Replacing the long-range repulsion in a C₁₂H₁₂ hydrocarbon with one hexagon by a short-range lower bound

The molecule is C₁₂H₁₂, with the SMILES C=CC(=C)c1ccccc1C=C. Its 12 carbons, numbered in that order, have one π orbital each, and the 12 bonds are 1–2–3–4, 5–6–…–12, 3–5 and 5–10. The Hamiltonian is H = −Σ tᵢⱼhᵢⱼ + U Σ nᵢ↑nᵢ↓ + Σ Vᵢⱼ(nᵢ − 1)(nⱼ − 1), where hᵢⱼ = Σσ (c†ᵢσ cⱼσ + h.c.) hops along a bond. The hopping tᵢⱼ is 2.6 eV on 1–2, 3–4 and 11–12, 2.2 eV on 2–3, 3–5 and 10–11, and 2.4 eV on the other bonds, with U = 11.26 eV. The geometry is idealized as flat, with bonds of 1.4 Å, regular rings, radial bonds from the rings and 120° angles in the chains; 1–2–3–5, 2–3–5–10 and 5–10–11–12 are trans. The last sum has each pair of atoms once. At r Å apart, Vᵢⱼ is Ohno's form U/√(1 + (Ur/14.4)²) rounded to 0.01 eV, which at the shortest distances gives 7.59 eV at 1.40 Å, 5.25 eV at 2.425 Å and 4.68 eV at 2.80 Å.

E₀ is the lowest energy of this finite Pariser–Parr–Pople model with 12 π electrons. How much of the repulsion can a short-range model keep, while staying below it as an operator?

Bounds are rounded outwards (lower ones down, upper ones up), and the uniform repulsion W is rounded down. Errors come from the printed numbers.

Up to one-body terms the repulsion is ½Σᵢⱼ Vᵢⱼnᵢnⱼ, with Vᵢᵢ = U. Some of its rows are:
atom 1: 11.26, 7.59, 5.25, 4.68, 3.67, 3.28, 2.51, 2.20, 2.31, 2.87, 2.77, 2.20
atom 2: 7.59, 11.26, 7.59, 5.25, 5.25, 4.68, 3.28, 2.77, 2.87, 3.67, 3.28, 2.51
atom 3: 5.25, 7.59, 11.26, 7.59, 7.59, 5.25, 3.67, 3.28, 3.67, 5.25, 4.68, 3.28
atom 4: 4.68, 5.25, 7.59, 11.26, 5.25, 3.67, 2.87, 2.77, 3.28, 4.68, 5.25, 3.67
atom 5: 3.67, 5.25, 7.59, 5.25, 11.26, 7.59, 5.25, 4.68, 5.25, 7.59, 5.25, 3.67
atom 6: 3.28, 4.68, 5.25, 3.67, 7.59, 11.26, 7.59, 5.25, 4.68, 5.25, 3.67, 2.87

Put xᵢ = nᵢ − 1, so that Σxᵢ = 0; all eigenvalues below are on such neutral vectors. If V − W is positive semidefinite on them, dropping ½x·(V − W)x can only lower the energy. This is Onsager's argument, and it leaves the repulsion W and a one-body potential. The simpler model's ground state, tried in the full H, also gives an upper bound. A uniform on-site W can be as large as V's least eigenvalue, 1.630 eV, whose charge pattern is (0.06, −0.18, 0.36, −0.10, −0.52, 0.31, −0.23, 0.22, −0.28, 0.47, −0.20, 0.08). With W = 1.62 eV, the dropped term's mean in H's numerical ground state is spread over V's eigenvectors as follows.

eigenvalue v | ⟨x²⟩ along it | ½(v − 1.62)⟨x²⟩
1.630 | 0.8245 | 0.004
2.112 | 0.6840 | 0.168
2.493 | 0.6295 | 0.275
3.044 | 0.5814 | 0.414
3.520 | 0.5490 | 0.522
4.364 | 0.5471 | 0.751
6.470 | 0.2207 | 0.535
7.136 | 0.2085 | 0.575
9.322 | 0.1833 | 0.706
14.437 | 0.0925 | 0.593
18.318 | 0.0399 | 0.333

A small semidefinite program then chooses, for each of three ranges, a W that is positive semidefinite on neutral vectors and makes that mean nearly least, and V − W ⪰ 0 is checked exactly after rounding. The longest-ranged W is not shown. The table has each entry where some W isn't 0.

atom or pair | V | W on-site | W up to one bond
1 | 11.26 | 4.28 | 6.49
2 | 11.26 | 1.42 | 4.85
3 | 11.26 | 0.61 | 3.88
4 | 11.26 | 4.19 | 4.58
5 | 11.26 | 1.08 | 2.93
6 | 11.26 | 2.56 | 3.86
7 | 11.26 | 1.17 | 4.79
8 | 11.26 | 2.71 | 4.98
9 | 11.26 | 1.16 | 4.17
10 | 11.26 | 1.47 | 3.71
11 | 11.26 | 1.05 | 3.73
12 | 11.26 | 5.15 | 5.94
1–2 | 7.59 | 0 | 2.27
2–3 | 7.59 | 0 | 1.31
3–4 | 7.59 | 0 | 1.08
3–5 | 7.59 | 0 | 0.92
5–6 | 7.59 | 0 | 0.62
5–10 | 7.59 | 0 | 0.92
6–7 | 7.59 | 0 | 1.46
7–8 | 7.59 | 0 | 1.61
8–9 | 7.59 | 0 | 1.57
9–10 | 7.59 | 0 | 0.94
10–11 | 7.59 | 0 | 1.21
11–12 | 7.59 | 0 | 1.50

Each interacting model's energy is certified by Barta's inequality in Lieb's cone of spin-reflection-positive states, in about 12 s. The best determinant found gives −25.312 eV, which is 1.763 eV above the last row's upper bound. Errors are measured from that bound, as shares of this correlation energy.

W | largest eigenvalue of V − W | dropped term's mean in H's state | Σ⟨nᵢ↑nᵢ↓⟩ in the simpler model | E₀ ≥ | E₀ ≤ | lower bound's error
none (Hartree) | 18.32 | 8.569 | 3.00 | −37.319 | −25.191 | 581%
uniform on-site | 16.70 | 4.876 | 2.68 | −32.720 | −26.123 | 320%
on-site | 16.12 | 3.666 | 2.52 | −31.306 | −26.361 | 240%
up to one bond | 10.98 | 1.546 | 2.39 | −28.756 | −26.916 | 95%
up to two bonds | 9.70 | 0.824 | 2.34 | −27.961 | −27.004 | 50%
all of V | 0.00 | 0.000 | 2.28 | −27.076 | −27.075 | –

Cutting V off in the fluctuations x, while keeping the one-body potential, isn't safe. Taking U alone or U and the bonds' Vᵢⱼ as W leaves least eigenvalues of −9.63 and −11.19 eV in V − W, and gives energies of about −15.400 and −35.869 eV, the first of which is above E₀.